Choosing N-representability conditions beyond P, Q and G: one C–N σ and one π bond and one lone pair of the cyanate ion

The cyanate ion (CNO⁻, SMILES N#C[O-]). Bond lengths in Å: N–C 1.17. We keep 6 electrons in 6 localized RHF/6-31G* orbitals, and freeze the other 16. Filled in the mean field: 1 = σ(N–C), 2 = sp(N), 3 = π(N–C). Empty: 4 = π*(N–C), 5 = σ*(N–C), 6 = outer sp(N). Outer orbitals lie beyond the valence shells.

H = Σ h_pq E_pq + ½ Σ (pq|rs)(E_pq E_rs − δ_qr E_ps), where E_pq = a_p†a_q + b_p†b_q, and a and b annihilate up and down electrons. Our bounds are for this finite model, defined by these rounded integrals, with h_pq = h_qp, (pq|rs) = (qp|rs) = (rs|pq) and all others zero. Repulsion integrals under 12 were replaced by their mean field. All energies are in millihartree.
h11 = −3825, h22 = −3007, h33 = −2817, h44 = −2135, h55 = −2093, h66 = −1581, h12 = −137, h15 = −361, h16 = 17, h25 = −75, h26 = 574, h34 = −355, h56 = −86
(11|11) = 845, (11|22) = 492, (11|33) = 600, (11|44) = 552, (11|55) = 767, (11|66) = 435, (22|22) = 737, (22|33) = 502, (22|44) = 437, (22|55) = 527, (22|66) = 625, (33|33) = 543, (33|44) = 495, (33|55) = 582, (33|66) = 442, (44|44) = 529, (44|55) = 560, (44|66) = 387, (55|55) = 756, (55|66) = 467, (66|66) = 564
(12|12) = 16, (13|13) = 86, (14|14) = 29, (15|15) = 153, (23|23) = 48, (24|24) = 44, (25|25) = 34, (26|26) = 137, (34|34) = 129, (35|35) = 35, (36|36) = 17, (45|45) = 46, (46|46) = 15, (56|56) = 24
(11|12) = −35, (11|15) = 45, (11|16) = −17, (11|25) = 58, (11|26) = −96, (11|34) = 20, (11|56) = 69, (22|12) = 27, (22|15) = 108, (22|25) = −50, (22|26) = −184, (22|34) = 152, (22|56) = 43, (33|15) = 50, (33|25) = 28, (33|26) = −99, (33|34) = 54, (33|56) = 39, (44|12) = −13, (44|16) = −16, (44|25) = 35, (44|26) = −86, (44|34) = −15, (44|56) = 46, (55|12) = −25, (55|15) = 54, (55|16) = −16, (55|25) = 42, (55|26) = −120, (55|34) = 31, (55|56) = 74, (66|12) = 19, (66|15) = 91, (66|25) = −44, (66|26) = −141, (66|34) = 123, (66|56) = 34
(12|15) = 29, (12|34) = 31, (13|23) = 28, (13|24) = 38, (13|45) = 57, (14|23) = 18, (14|35) = 30, (15|16) = 13, (15|25) = −23, (15|26) = −57, (15|34) = 107, (23|24) = 43, (23|35) = 18, (23|45) = 13, (23|46) = −17, (24|36) = −12, (24|45) = 23, (24|46) = −16, (25|26) = 18, (25|34) = −25, (26|34) = −64, (26|56) = −39, (36|46) = 14

How cheaply can we bound the energy E of the lowest singlet to within 0.7? The variational 2-RDM (two-electron reduced density matrix) lower bound, or bootstrap, is a semidefinite program. Its unknowns are the one- and two-body moments (expectation values), and it minimizes ⟨H⟩ under conditions that the true state meets. The moments that it finds, the minimizer, need not be those of any state. They can be taken real, and averaged over spin rotations and the changes of orbitals' signs that leave H unchanged. We start with the sum rules ⟨N⟩ = 6, ⟨E_pq N⟩ = 6⟨E_pq⟩ and ⟨S²⟩ = 0, and with ⟨O†O⟩ ≥ 0 for every O that removes two electrons (the P condition), adds two (Q) or moves one (G). At each step we try further conditions, going on to larger ones, up to a limit, if none gains much. We shortlist them by their results, and from that list keep the cheapest that meets the target, or else the cheapest that gains at least nine tenths as much as the best.

For orbital 1, say, α1 = a1†a1, β1 = b1†b1, α1′ = 1 − α1, n1 = E11, m1 = 2 − n1, S1 is its spin, and z1, s1 and d1 project on zero, single and double occupation. A configuration lists the number of electrons in each orbital. The upper bound comes from a truncated configuration-interaction (CI) trial state, here multireference CISD (up to two electrons moved from 222000 or 220200), at −11151.23. Its main configurations, with their weights rounded down, are 222000 97.2%, 220200 1.2%, 121110 0.48%, 202002 0.29%, 211101 0.22%, 022020 0.15%. We build several such states with the help of full CI, which is affordable here, and pick one with a small error. Full CI also guides the search, by showing how much is left to gain. Numbers are computed in floating point unless they are called proved. Proved bounds are rounded outwards. Unproved energies and gains can be off by 1 in their last digit, as we round them so that they add up. Working uses the printed numbers, an expectation value given without working uses the unrounded moments, and a 0 may be a small number rounded.

Step 1. P, Q and G give −11155.17, which leaves a gap of 3.94. We show a few of the moments, rounded, in units of 10⁻⁴. We mostly pick ones that differ a lot from the trial state's, or that a test below depends on.
moment | meaning | trial state | minimizer
d5 | σ*(N–C) doubly occupied | 21 | 30
d6 | outer sp(N) doubly occupied | 31 | 40
m3n6 | holes in π(N–C) times electrons in outer sp(N) | 27 | 104
n5n6 | electrons in σ*(N–C) times electrons in outer sp(N) | 8 | 71
S4·S5 | spin correlation of π*(N–C) and σ*(N–C) | −21 | −31
S5·S6 | spin correlation of σ*(N–C) and outer sp(N) | 0 | 13
E41E53 | electrons from σ(N–C) to π*(N–C) and from π(N–C) to σ*(N–C) | 106 | −78
Against the trial state, the minimizer changes the terms of H that move no electrons by +5.8. Among the others, it saves most on moving two electrons from σ(N–C) and π(N–C) to π*(N–C) and σ*(N–C) (−2.4), then a pair from sp(N) to outer sp(N) (−1.9), then a pair from σ(N–C) to σ*(N–C) (−1.5).
With K = n4 + n5 + n6 electrons excited, ⟨K(K − 1)⟩/⟨K⟩ would be 1 for double excitations alone. It is 1.02 in the trial state and 1.52 in the minimizer, whose excitations come in larger bunches.

Erdahl's T1 condition is ⟨O†O + OO†⟩ ≥ 0 for any sum O of products of three annihilators. The three-body terms cancel. T2 is like T1, but for products of a creator followed by two annihilators. The negative eigenvalues of the whole T1 matrix, over spin orbitals, add up to −650 in those units, with most weight on products of the orbitals 236 (10%), 145 (8%), 135 (7%) and 246 (6%). Those of T2 add up to −3099, led by 4†26 (3%), 5†26 (3%), 3†26 (2%) and 3†34 (2%).

To find the numbered tests, we scan thousands of simple inequalities at the minimizer, and pick a few that it breaks, favouring short ones with a large estimated gain.

(1) The spin of σ*(N–C) can't pair fully with σ(N–C) and π*(N–C) at once. They have spin j ≤ 1, and its product with a spin ½ is at least −(j + 1)/2. So S5·(S1 + S4) ≥ −s5.
⟨s5 + S1·S5 + S4·S5⟩ = 52 + (−32) + (−31) = −11, which is impossible. The trial state gives 7.2. Mixing in 11/18.2 ≈ 60% of the trial state would repair it, so alone it can close at most that much of the gap.

(2) The spin of σ*(N–C) can couple to outer sp(N) only while that holds one electron, and S5·S6 is −¾ in a singlet and ¼ in a triplet. So S5·S6 ≤ ¼ s6.
⟨¼ s6 − S5·S6⟩ = ¼(33) − 13 = −4.75, which is impossible. The trial state gives 7.9. So alone it can close at most 4.75/12.65 ≈ 38% of the gap.

Braces limit O to some orbitals. Doublet or quartet limits O to that spin. We can ask that a few orbitals have a positive reduced density matrix, with only the electron numbers and spins that the other orbitals can complete. Its higher moments are new unknowns, shared with any other condition on those orbitals. Occupation probabilities are only the diagonal of a density matrix: each pattern of up and down electrons on the orbitals gets a nonnegative probability.
A condition's cost is its number of Lagrange multipliers: one for an equation or inequality, and r(r + 1)/2 for each spin block with r rows, which makes 2034 for P, Q and G. Its least eigenvalue is that of its matrix at the current minimizer, in the moments' units, with a row for each distinct product of operators. Its gain is the rise in the bound when we add it and solve again. A density matrix has a row for each allowed state. Higher moments are chosen to make the least eigenvalue as large as possible, even where kept conditions share them.
To search for good orbitals for a type of condition, we estimate the gains of many choices, solve with up to three of the most promising, and list the best. Other candidates may just take the orbitals of a numbered test. In all we solve with 21 conditions, and list 10.
condition | cost | least eigenvalue | gain
(2) alone | 1 | – | 0.03
(1) alone | 1 | – | 0.13
density matrix of {5,6} | 15 | −3.4 | 0.05
occupation probabilities of {1,4,5} | 36 | −0.17 | 0.03
quartet T2 on {2,4,6} | 45 | −12 | 0.17
quartet T1 on {1,2,3,4,5} | 55 | −5.1 | 0.40
density matrix of {1,4,5} | 105 | −0.85 | 0.34
density matrix of {2,5,6} | 105 | −1.4 | 0.53
T1 on {1,2,5,6} | 220 | −13 | 0.44
T2 on {2,5,6} | 423 | −16 | 0.38
We keep the density matrix of {2,5,6}, and the gap falls to 3.41.

Step 2.
moment | meaning | trial state | minimizer
z1 | σ(N–C) empty | 18 | 29
m2n6 | holes in sp(N) times electrons in outer sp(N) | 151 | 192
m3n6 | holes in π(N–C) times electrons in outer sp(N) | 27 | 91
n4n6 | electrons in π*(N–C) times electrons in outer sp(N) | 26 | 90
E41E53 | electrons from σ(N–C) to π*(N–C) and from π(N–C) to σ*(N–C) | 106 | 12
⟨K(K − 1)⟩/⟨K⟩ is 1.48, against 1.02 in the trial state.

The negative eigenvalues of T1 add up to −494, led by 236 (12%), 145 (11%), 134 (6%) and 246 (4%). Those of T2 add up to −2488, led by 4†26 (4%), 3†34 (3%), 2†14 (3%) and 3†14 (3%).

(3) An odd number of electrons in sp(N), π(N–C) and outer sp(N) leaves a net spin. With Y = m2 + m3 − n6 − 1 and T = S2 + S3 + S6, Y + 2Tz is odd, so its square is at least 1, and averaging over rotations gives 3Y² + 4T² ≥ 3.
⟨Y²⟩ = ⟨1 − m2 − m3 + 3 n6 + 2 z2 + 2 z3 + 2 d6 + 2 m2m3 − 2 m2n6 − 2 m3n6⟩ = 10000 − 128 − 363 + 3(112) + 2(49) + 2(146) + 2(40) + 2(74) − 2(192) − 2(91) = 9897
⟨T²⟩ = ⟨¾ s2 + ¾ s3 + ¾ s6 + 2 S2·S3 + 2 S2·S6 + 2 S3·S6⟩ = ¾(30) + ¾(70) + ¾(31) + 2(−12) + 2(−17) + 2(11) ≈ 62
⟨3Y² + 4T² − 3⟩ = 3(9897) + 4(62) − 30000 = −61, which is impossible. The trial state gives 31.

(4) W = 3 S1·S5 − 5 S1·S4 vanishes unless σ(N–C) has an unpaired electron. If only orbital 5 has one too, W ≥ −9/4, and if only 4 has, W ≥ −5/4. If both have, W is −½ in the quartet and −3 or 4 in the doublets. So W ≥ −3 s1.
⟨3 s1 + 3 S1·S5 − 5 S1·S4⟩ = 3(50) + 3(−34) − 5(21) = −57, which is impossible. The trial state gives 17.8.

Three sets in braces give the orbitals for each of O's three factors. A triangle inequality says that the probabilities of an occupation pattern on three spin orbitals and of its opposite have a nonnegative sum.
We solve with 19 conditions, and list 10.
condition | cost | least eigenvalue | gain
(3) for every choice of orbitals | 20 | – | 0.02
T2 on {1,4} | 39 | −4.3 | 0.01
density matrix of {1,4,5} | 105 | −1.1 | 0.20
density matrix of {2,3,6} | 105 | −0.66 | 0.20
(4) for every choice of orbitals | 120 | – | 0.08
T1 on {1,3,4,5} | 220 | −16 | 0.27
T1 on {1,2,5,6} | 220 | −9.6 | 0.22
T2 on {1,2,3}†{1,3}{4,5} | 378 | −12 | 0.22
T1 on {1,2,3}{1,2,3}{4,5,6} | 423 | −12 | 0.85
all triangle inequalities | 440 | −2.4 | 0.02
We keep T1 on {1,2,3}{1,2,3}{4,5,6}, and the gap falls to 2.56.

Step 3. The unit is now 10⁻⁵.
moment | meaning | trial state | minimizer
z1 | σ(N–C) empty | 179 | 228
m1m2 | holes in σ(N–C) times holes in sp(N) | 104 | 407
m3n4 | holes in π(N–C) times electrons in π*(N–C) | 5787 | 6346
n4n6 | electrons in π*(N–C) times electrons in outer sp(N) | 257 | 589
E41E53 | electrons from σ(N–C) to π*(N–C) and from π(N–C) to σ*(N–C) | 1057 | 158
⟨K(K − 1)⟩/⟨K⟩ is 1.27, against 1.02 in the trial state.

The negative eigenvalues of T1 add up to −2820, led by 236 (10%), 246 (8%), 145 (8%) and 135 (5%). Those of T2 add up to −14224, led by 4†26 (4%), 4†34 (3%), 3†14 (3%) and 2†24 (3%).

(5) This tests the amplitude for moving two electrons from sp(N) and π*(N–C) to π(N–C) and outer sp(N) with the T1 operators u = b2a3a6, v = a2b2a4, w = a3b3a4 and x = a3a4b4, writing (u,v) for ⟨u†v + vu†⟩.
(u,u) = ⟨β2α3α6 + β2′α3′α6′⟩ = ⟨½ n6 + ¼ m2m3 − ¼ m2n6 − ¼ m3n6 − ⅓ S2·S3 − ⅓ S2·S6 + ⅓ S3·S6⟩ = 218
(v,v) = ⟨α2β2α4 + α2′β2′α4′⟩ = ⟨½ n4 + z2 − ½ m2n4⟩ = 1879
(w,w) = ⟨α3β3α4 + α3′β3′α4′⟩ = ⟨½ n4 + z3 − ½ m3n4⟩ = 107
(x,x) = ⟨α3α4β4 + α3′α4′β4′⟩ = ⟨½ m3 + d4 − ½ m3n4⟩ = 114
(u,v) = ⟨−a3†a6†a4a2⟩ = ⟨−⅙ E32E64 + ⅙ E62E34⟩ = −620
(u,w) = ⟨−a6†b2†b3a4⟩ = ⟨−⅓ E23E64 − ⅙ E63E24⟩ = −103
(u,x) = ⟨a4†b4†b2a6⟩ = ⟨½ E42E46⟩ = 61
(v,w) = ⟨a3†b3†b2a2⟩ = ⟨½ E32²⟩ = 350
(v,x) = ⟨−a3†b4†b2a2⟩ = ⟨−½ E32E42⟩ = 63
(w,x) = ⟨b4†b3α3′ − b4†b3α4⟩ = ⟨−½ E43n4 + ½ E43m3⟩ = −40
For O = 2u + v − w − x, (O,O) = 4(218) + 1879 + 107 + 114 + 4(−620) − 4(−103) − 4(61) − 2(350) − 2(63) + 2(−40) = −246, which is impossible. The trial state gives 293.

(6) This tests the amplitude for moving an electron from σ(N–C) to sp(N) with the T2 operators u = b1†a1a3, v = b5†a3a5, w = b1†a2a3 and x = b5†a4a5.
(u,u) = ⟨α1β1′α3 + α1′β1α3′⟩ = ⟨½ m1 − z1 + ⅔ S1·S3⟩ = ½(1013) − 228 + ⅔(−251) ≈ 111
(v,v) = ⟨α3α5β5′ + α3′α5′β5⟩ = ⟨½ n5 − d5 + ⅔ S3·S5⟩ = ½(1134) − 244 + ⅔(130) ≈ 410
(w,w) = ⟨β1′α2α3 + β1α2′α3′⟩ = ⟨½ m1 − ¼ m1m2 − ¼ m1m3 + ¼ m2m3 + ⅓ S1·S2 + ⅓ S1·S3 + ⅓ S2·S3⟩ = ½(1013) − ¼(407) − ¼(713) + ¼(604) + ⅓(11) + ⅓(−251) + ⅓(−126) = 255.5
(x,x) = ⟨α4α5β5′ + α4′α5′β5⟩ = ⟨½ n5 − d5 + ⅔ S4·S5⟩ = ½(1134) − 244 + ⅔(−251) ≈ 156
(u,v) = ⟨a1†b5†b1a5⟩ = ⟨−⅔ S1·S5⟩ = −⅔(−339) = 226
(u,w) = ⟨a2†a1β1′ − a2†a1α3′⟩ = ⟨½ E21m1 − ⅙ E21m3 − ⅙ E23E31⟩ = ½(116) − ⅙(163) − ⅙(46) ≈ 23.2
(u,x) = 0
(v,w) = ⟨a2†b5†b1a5⟩ = ⟨⅙ E21n5 + ⅓ E51E25⟩ = ⅙(351) + ⅓(−410) ≈ −78
(v,x) = ⟨a4†a3α5 − a4†a3β5⟩ = ⟨−⅙ E43n5 − ⅓ E53E45⟩ = −⅙(−7) − ⅓(−111) ≈ 38
(w,x) = 0
For O = 8u − 5v − 2w + x, (O,O) = 64(111) + 25(410) + 4(255.5) + 156 − 80(226) − 32(23.2) + 16(0) + 20(−78) − 10(38) − 4(0) ≈ −2230, which is impossible. The trial state gives 1135. So alone it can close at most 2230/3365 ≈ 66% of the gap.

T2′ extends T2 by letting each of its two squares add its own single annihilators, on any of the same orbitals, to O.
We solve with 31 conditions, and list 12. From a long list like this one we also drop some at random, but never the best of all.
condition | cost | least eigenvalue | gain
(6) alone | 1 | – | 0.11
(6) with any coefficients | 10 | −24 | 0.12
occupation probabilities of {1,3,5} | 36 | 0.86 | 0.00
T1 on {2,3}{4,6}{2,3,4} | 115 | −81 | 0.08
quartet T1 | 210 | −23 | 0.23
T1 on {1,3,4,5} | 220 | −103 | 0.15
T1 on {2,3,4,6} | 220 | −92 | 0.11
quartet T2 on {1,3,4,5} | 300 | −100 | 0.20
T2 on {1,3,5} | 423 | −29 | 0.06
T2′ on {1,3,5} | 606 | −29 | 0.06
T1 on {1,2,3,4,5} | 875 | −149 | 0.64
T2′ on {1,2,3,4,6}†{1,4}{4,5} | 1248 | −96 | 0.22
We keep T1 on {1,2,3,4,5}, and the gap falls to 1.92.

Step 4. The unit is now 10⁻⁴.
moment | meaning | trial state | minimizer
m2m3 | holes in sp(N) times holes in π(N–C) | 31 | 60
m2n6 | holes in sp(N) times electrons in outer sp(N) | 151 | 174
m3n6 | holes in π(N–C) times electrons in outer sp(N) | 27 | 55
E41E53 | electrons from σ(N–C) to π*(N–C) and from π(N–C) to σ*(N–C) | 106 | 61
E62E43 | electrons from sp(N) to outer sp(N) and from π(N–C) to π*(N–C) | 882 | 968
Against the trial state, the minimizer changes the terms of H that move no electrons by +3.76. Among the others, it saves most on moving two electrons from sp(N) and π(N–C) to π*(N–C) and outer sp(N) (−1.29), then two electrons from σ(N–C) and π(N–C) to π*(N–C) and σ*(N–C) (−1.11), then a pair from sp(N) to outer sp(N) (−0.92).
⟨K(K − 1)⟩/⟨K⟩ is 1.21, against 1.02 in the trial state.

The negative eigenvalues of T1 add up to −156, led by 246 (14%), 236 (9%), 135 (7%) and 256 (5%). Those of T2 add up to −825, led by 3†26 (4%), 4†26 (4%), 2†24 (4%) and 2†23 (3%).

(7) This tests the amplitude for moving two electrons from sp(N) and π*(N–C) to π(N–C) and outer sp(N) with the T1 operators u = b2a3a6, v = a2b4a6, w = a3a4b4 and x = a2b2a4.
(u,u) = ⟨β2α3α6 + β2′α3′α6′⟩ = ⟨½ n6 + ¼ m2m3 − ¼ m2n6 − ¼ m3n6 − ⅓ S2·S3 − ⅓ S2·S6 + ⅓ S3·S6⟩ = 23
(v,v) = ⟨α2β4α6 + α2′β4′α6′⟩ = ⟨½ m2 − ¼ m2n4 − ¼ m2n6 + ¼ n4n6 − ⅓ S2·S4 + ⅓ S2·S6 − ⅓ S4·S6⟩ = 5
(w,w) = ⟨α3α4β4 + α3′α4′β4′⟩ = ⟨½ m3 + d4 − ½ m3n4⟩ = 12
(x,x) = ⟨α2β2α4 + α2′β2′α4′⟩ = ⟨½ n4 + z2 − ½ m2n4⟩ = 183
(u,v) = ⟨−a2†b4†b2a3⟩ = ⟨⅙ E43m2 − ⅓ E42E23⟩ = 3
(u,w) = ⟨a4†b4†b2a6⟩ = ⟨½ E42E46⟩ = 5
(u,x) = ⟨−a3†a6†a4a2⟩ = ⟨−⅙ E32E64 + ⅙ E62E34⟩ = −61
(v,w) = ⟨−a2†a6†a4a3⟩ = ⟨−⅙ E23E64 + ⅙ E63E24⟩ = −4
(v,x) = ⟨a6†b4†b2a4⟩ = ⟨⅙ E62n4 + ⅓ E42E64⟩ = 1
(w,x) = ⟨−a3†b4†b2a2⟩ = ⟨−½ E32E42⟩ = 6
For O = 3u − 2v − 2w + x, (O,O) = 9(23) + 4(5) + 4(12) + 183 − 12(3) − 12(5) + 6(−61) + 8(−4) − 4(1) − 4(6) = −64, which is impossible. The trial state gives 72.

We solve with 17 conditions, and list 9.
condition | cost | least eigenvalue | gain
quartet T1 | 210 | −1.6 | 0.08
T1 on {2,3,4,6} | 220 | −7.1 | 0.05
T1 on {2,3}{2,4,5}{4,5,6} | 370 | −8.4 | 0.06
T2 on {1,2,6}†{2,6}{3,4} | 378 | −7.0 | 0.15
density matrix of {2,3,4,6} | 860 | −0.33 | 0.37
T1 on {2,3,4,5,6} | 875 | −9.7 | 0.18
quartet T2 on {2,3,4,5,6} | 1275 | −10 | 0.35
all of T1 | 2695 | −11 | 0.77
T2 on {1,2,4,5,6}†{2,3,6}{2,4,6} | 2950 | −10 | 0.25
We keep all of T1, and the gap falls to 1.15.

Step 5. The unit is now 10⁻⁵.
moment | meaning | trial state | minimizer
d6 | outer sp(N) doubly occupied | 305 | 326
m2 | holes in sp(N) | 1133 | 1225
m2n5 | holes in sp(N) times electrons in σ*(N–C) | 203 | 331
S2·S6 | spin correlation of sp(N) and outer sp(N) | −200 | −216
E51E43 | electrons from σ(N–C) to σ*(N–C) and from π(N–C) to π*(N–C) | −12486 | −12863

The negative eigenvalues of T2 add up to −1298, led by 6†26 (5%), 2†26 (4%), 4†35 (4%) and 5†35 (4%).

(8) This tests the amplitude for moving two electrons from sp(N) and π*(N–C) to π(N–C) and outer sp(N) with the T2 operators u = b6†a2a6 and v = b4†a3a6.
(u,u) = ⟨α2α6β6′ + α2′α6′β6⟩ = ⟨½ n6 − d6 + ⅔ S2·S6⟩ = 17
(v,v) = ⟨α3β4′α6 + α3′β4α6′⟩ = ⟨½ n6 + ¼ m3n4 − ¼ m3n6 − ¼ n4n6 + ⅓ S3·S4 + ⅓ S3·S6 + ⅓ S4·S6⟩ = 1634
(u,v) = ⟨−a3†b6†b4a2⟩ = ⟨−⅓ E32E64 − ⅙ E62E34⟩ = −179
For O = 9u + v, (O,O) = 81(17) + 1634 + 18(−179) = −211, which is impossible. The trial state gives 395.

(9) W = 8 S2·S6 + 5 S4·S6 vanishes unless outer sp(N) has an unpaired electron. If only orbital 2 has one too, W ≥ −6, and if only 4 has, W ≥ −15/4. If both have, W is 13/4 in the quartet and −27/4 or ¼ in the doublets. So W ≥ −(27/4) s6.
⟨(27/4) s6 + 8 S2·S6 + 5 S4·S6⟩ = (27/4)(321) + 8(−216) + 5(−99) ≈ −56, which is impossible. The trial state gives 88.

We solve with 11 conditions, and list 8.
condition | cost | least eigenvalue | gain
(8) with any coefficients | 3 | −2.9 | 0.01
(9) for every choice of orbitals | 120 | – | 0.02
all triangle inequalities | 440 | 12 | 0.00
density matrix of {2,3,4,6} | 860 | −0.42 | 0.11
density matrices of {1,2,5,6} and {2,3,4,6} | 1720 | −0.94 | 0.27
T2 on {1,2,5,6} | 2380 | −13 | 0.03
T2 on {2,3,5,6}†{2,3,6}{4,5,6} | 2874 | −5.5 | 0.03
T2′ on {2,3,4,6}†{4,5,6}{1,2,3,4,6} | 7962 | −13 | 0.08
We keep the density matrices of {1,2,5,6} and {2,3,4,6}, and the gap falls to 0.88.

Step 6. The unit is now 10⁻⁴.
moment | meaning | trial state | minimizer
m2 | holes in sp(N) | 113 | 121
n4 | electrons in π*(N–C) | 347 | 355
n6 | electrons in outer sp(N) | 92 | 98
E51E43 | electrons from σ(N–C) to σ*(N–C) and from π(N–C) to π*(N–C) | −1249 | −1283
E62E43 | electrons from sp(N) to outer sp(N) and from π(N–C) to π*(N–C) | 882 | 951

The negative eigenvalues of T2 add up to −44, led by 4†34 (9%), 3†34 (8%), 4†35 (7%) and 4†15 (6%).

We solve with 8 conditions, and list 5.
condition | cost | least eigenvalue | gain
density matrix of {1,2,3,5} | 860 | −0.01 | 0.05
T2 on {1,2,3,4} | 2380 | 0.68 | 0.00
quartet T2 | 4095 | −0.69 | 0.04
T2 on {1,2,3,4,5}†{1,2,3,4,5}{2,3,4,5,6} | 17385 | −1.8 | 0.15
all of T2′ | 30201 | −7.2 | 0.46
We keep all of T2′, and the gap falls to 0.42.

These six additions cost 36019, and meet the target. Leaving out each addition in turn would lose 0.00, 0.00, 0.00, 0.00, 0.01 and 0.46. So all of T1, the costliest that the target can spare, could now be dropped, which would save 2695 and leave a gap of 0.42. For comparison, P, Q and G would leave 1.15 with all of T1 at a cost of 2695, or 0.43 with all of T2′ at a cost of 30201.

For the conditions that we kept, the Lagrange multipliers write H as a constant plus terms with nonnegative expectation values (a sum-of-squares certificate, too long to print). Rounding them and the trial state, checking in exact arithmetic and rounding the result outwards proves −11151.66 ≤ E ≤ −11151.22.
Evaluating the certificate in the trial state shows where the remaining gap is, rounded so as to add up: 0.10 in G, 0.01 in the density matrices of {1,2,5,6} and {2,3,4,6} and 0.31 in all of T2′. The other conditions have under 0.01 each. Full CI gives −11151.58, so 0.35 of the gap is the trial state's own error.